The mixture A₂₀B₂ in a one-dimensional trap, with contact forces

20 bosons A of mass 6 and two bosons B of mass 1 move in ℝ, each with p²/2m + ½mx² (ħ = ω = 1). A pair at distance r has V = 0.05δ(r) for AA, V = −0.05δ(r) for AB and V = 0.05δ(r) for BB. E is the ground-state energy.

Bounds, including those on the pairs' levels, are rounded outwards (lower ones down, upper ones up). The gap and percentages come from the printed numbers.

The total mass is 120 + 2 = 122. Post's identity makes H − 1/2 a sum of pair terms ½wp² + ½kr² + V, with k = mm′/122 and w = (m + m′)²/(122mm′). For gδ(r) the lowest level is η√(wk), where 2Γ(¾ − η/2)/Γ(¼ − η/2) = −γ and γ = g/(w³k)^¼.
pair | number | k | w | √(wk) | γ | η | level ≥
AA | 190 | 18/61 | 2/61 | 0.09836 | 0.8805 | 0.8599 | 0.0845
AB | 40 | 3/61 | 49/732 | 0.05738 | −0.8068 | −0.1291 | −0.0075
BB | 1 | 1/122 | 2/61 | 0.01639 | 2.157 | 1.1044 | 0.0181
So E ≥ 0.5 + 190 × 0.0845 − 40 × 0.0075 + 0.0181 = 16.2731.

The internal kinetic energy of A₂₀ and B₂ can be reshared, since any normalized mix of pᵢ − P/N, pⱼ − P′/N′ and two species' relative momentum is conjugate to r, with P and P′ their total momenta. A share s from N bosons of total mass M gives like pairs w = 4s/M, and n unlike pairs √w = Σ√(s(N − 1)²/Mn) + √((M + M′)²/122MM′n). A gives 0.939 (was 60/61) to AA and 0.061 (was 1/61) to AB; B gives 0.988 (was 60/61) to AB and 0.012 (was 1/61) to BB (40 ms to optimize).
pair | w, rounded down | √(wk) | γ | η | level ≥
AA | 0.939 × 1/30 ≥ 0.031300 | 0.09610 | 0.9116 | 0.8687 | 0.0834
AB | [√(0.061 × 361/4800) + √(0.988 × 1/80) + √(61/4800)]² ≥ 0.085027 | 0.06467 | −0.6743 | 0.0016 | 0.0001
BB | 0.012 × 2 ≥ 0.024000 | 0.01403 | 2.725 | 1.1653 | 0.0163
Now E ≥ 0.5 + 190 × 0.0834 + 40 × 0.0001 + 0.0163 = 16.3663.

From above take exp(−½Σar²), with a = 0.2 for AA, 0.075 for AB and −0.0032 for BB. A pair has ⟨r²⟩ = (1/2)R and ⟨δ⟩ = 1/√(πR), where R is its resistance in a network of conductances a. Modes within A have stiffness 20 × 0.2 + 2 × 0.075 = 4.15 and within B have stiffness 20 × 0.075 − 2 × 0.0032 = 1.4936. Energies are rounded up.
pair | R | (1/4)a(1/m + 1/m′) | (1/4)kR | ⟨V⟩ | all such pairs
AA | 2/4.15 ≈ 0.48193 | 0.01667 | 0.03556 | 0.04064 | 17.64530
AB | (19/20)/4.15 + (1/2)/1.4936 + 1/3.000 ≈ 0.8970 | 0.02188 | 0.01103 | −0.02978 | 0.12520
BB | 2/1.4936 ≈ 1.339 | −0.00160 | 0.00275 | 0.02438 | 0.02553
With the centre of mass, E ≤ 18.2961.

So 16.3663 ≤ E ≤ 18.2961. The gap 1.9298 is 22% of the trial state's Σ|⟨V⟩| = 8.94, and resharing closed 5% of Post's. Gaussians of the unrounded widths overshoot the reshared levels by totals of 1.7170 for AA, 0.1939 for AB and 0.0153 for BB, leaving 0.0036 for the trial state's extra kinetic energy and rounding. Repulsion wins, as E is above the free 11.

Changing only AB gives:
V for AB | A's share to AB | Post | reshared | upper
0.05δ(r) | 0.016 | 18.493 | 18.491 | 20.324
−0.025δ(r) | 0.032 | 17.105 | 17.113 | 18.866
−0.1δ(r) | 0.153 | 13.773 | 14.509 | 17.007